A massless particle in the Morse potential: local-energy bounds for a nonlocal operator

In the continuum in three dimensions (ħ = c = 1), H = |p| + V(r), where |p| = √(−∇²) and V = 300(12e^(−2r) − 2e^(−r)). Bound the lowest level E for ℓ = 0, ℓ = 1 and ℓ = 3. Gaps are relative to the binding energy.

Bounds are rounded outwards (lower ones down, upper ones up). Gaps come from the printed numbers.

Dividing out r^ℓ turns each sector into the radial problem in D = 3 + 2ℓ dimensions. The kernel of |p| is negative off the diagonal, so Barta's inequality survives: E ≥ inf L, with L = V + (|p|ψ)/ψ, for any positive ψ. Take ψ = z^h Q(z), with z = a²/(a² + r²), h = (D + 1)/2 and a polynomial Q. Since z^h is the Poisson kernel, |p| acts on it by a derivative in a, and further derivatives give |p|z^(h+j) = z^h Tⱼ(z)/a, with T₀ = 2hz − 1 and Tⱼ₊₁ = Tⱼ + [Tⱼ/2 − (1 − z)(hTⱼ + zTⱼ′)]/(h + j). For each number of terms, a is chosen anew and linear programs choose Q, which is rounded to integers, and interval arithmetic proves each infimum. The tables show L at a few radii, the Ritz upper bound from the same functions, and the gap between the two bounds.

For ℓ = 0, D = 3, and the recursion starts with T₀ = −1 + 4z, T₁ = −1/4 − 2z + 6z², T₂ = −1/8 − z/2 − 3z² + 8z³ and T₃ = −5/64 − z/4 − 3z²/4 − 4z³ + 10z⁴.
- a = 4 and Q = 1 give L = V + (−1 + 4z)/4 ≥ −24.6, tightest at r ≈ 2.5. This ψ has ⟨|p|⟩ = 3/8 and ⟨V⟩ ≈ 29.104.
- a = 2 and Q = 1 + 461z − 1334z² + 964z³ give L = V + (−397 − 7872z + 96720z² − 232448z³ + 154240z⁴)/(32Q) ≥ −24.1, tightest at r ≈ 2.5.
- With two or three terms the search removed under 15% of the error, so no bound is listed.
terms | L(0.5) | L(1.5) | L(3) | L(6) | L(15) | lower | upper | gap | lower bound's time
1 | 961.2 | 46.0 | −20.6 | −1.4 | −0.2 | −24.6 | 29.48 | 245% | 5 ms
4 | 963.3 | 33.7 | −20.3 | −1.9 | −1.8 | −24.1 | −12.52 | 52% | 0.2 s
With up to eight terms Ritz reaches −19.92, which leaves a gap of 19% of the binding energy, itself about 22.1.

For ℓ = 1, D = 5, and the recursion starts with T₀ = −1 + 6z, T₁ = −1/6 − 2z + 8z², T₂ = −1/16 − 3z/8 − 3z² + 10z³ and T₃ = −1/32 − 3z/20 − 3z²/5 − 4z³ + 12z⁴.
- a = 3 and Q = 1 give L = V + (−1 + 6z)/3 ≥ −24.2, tightest at r ≈ 2.5. This ψ has ⟨|p|⟩ = 5/6 and ⟨V⟩ ≈ 15.142.
- a = 2 and Q = 1 + 492z − 1535z² + 1196z³ give L = V + (−1955 − 46542z + 625872z² − 1610720z³ + 1148160z⁴)/(160Q) ≥ −23.8, tightest at r ≈ 2.5.
- With two or three terms the search removed under 15% of the error, so no bound is listed.
terms | L(0.5) | L(1.5) | L(3) | L(6) | L(15) | lower | upper | gap | lower bound's time
1 | 962.1 | 46.6 | −20.3 | −1.4 | −0.3 | −24.2 | 15.98 | 183% | 5 ms
4 | 964.6 | −1.4 | −20.0 | −1.8 | −1.8 | −23.8 | −14.47 | 43% | 0.2 s
With up to eight terms Ritz reaches −20.30, which leaves a gap of 16% of the binding energy, itself about 21.9.

For ℓ = 3, D = 9, and the recursion starts with T₀ = −1 + 10z, T₁ = −1/10 − 2z + 12z² and T₂ = −1/40 − z/4 − 3z² + 14z³.
- a = 3 and Q = 1 give L = V + (−1 + 10z)/3 ≥ −23.4, tightest at r ≈ 2.5. This ψ has ⟨|p|⟩ = 3/2 and ⟨V⟩ ≈ −9.2428.
- a = 1.5 and Q = 7 − 31z + 35z² give L = V + (−191 + 4930z − 19080z² + 19600z³)/(60Q) ≥ −23.2, tightest at r ≈ 2.5.
- With two or four terms the search removed under 15% of the error, so no bound is listed.
terms | L(0.5) | L(1.5) | L(3) | L(6) | L(15) | lower | upper | gap | lower bound's time
1 | 963.4 | 47.7 | −19.6 | −1.1 | −0.2 | −23.4 | −7.74 | 73% | 7 ms
3 | 967.3 | 42.3 | −19.5 | −1.3 | −0.4 | −23.2 | −9.05 | 66% | 0.1 s
With up to eight terms Ritz reaches −19.90, which leaves a gap of 15% of the binding energy, itself about 21.5.

These bounds don't separate ℓ = 0 from ℓ = 1.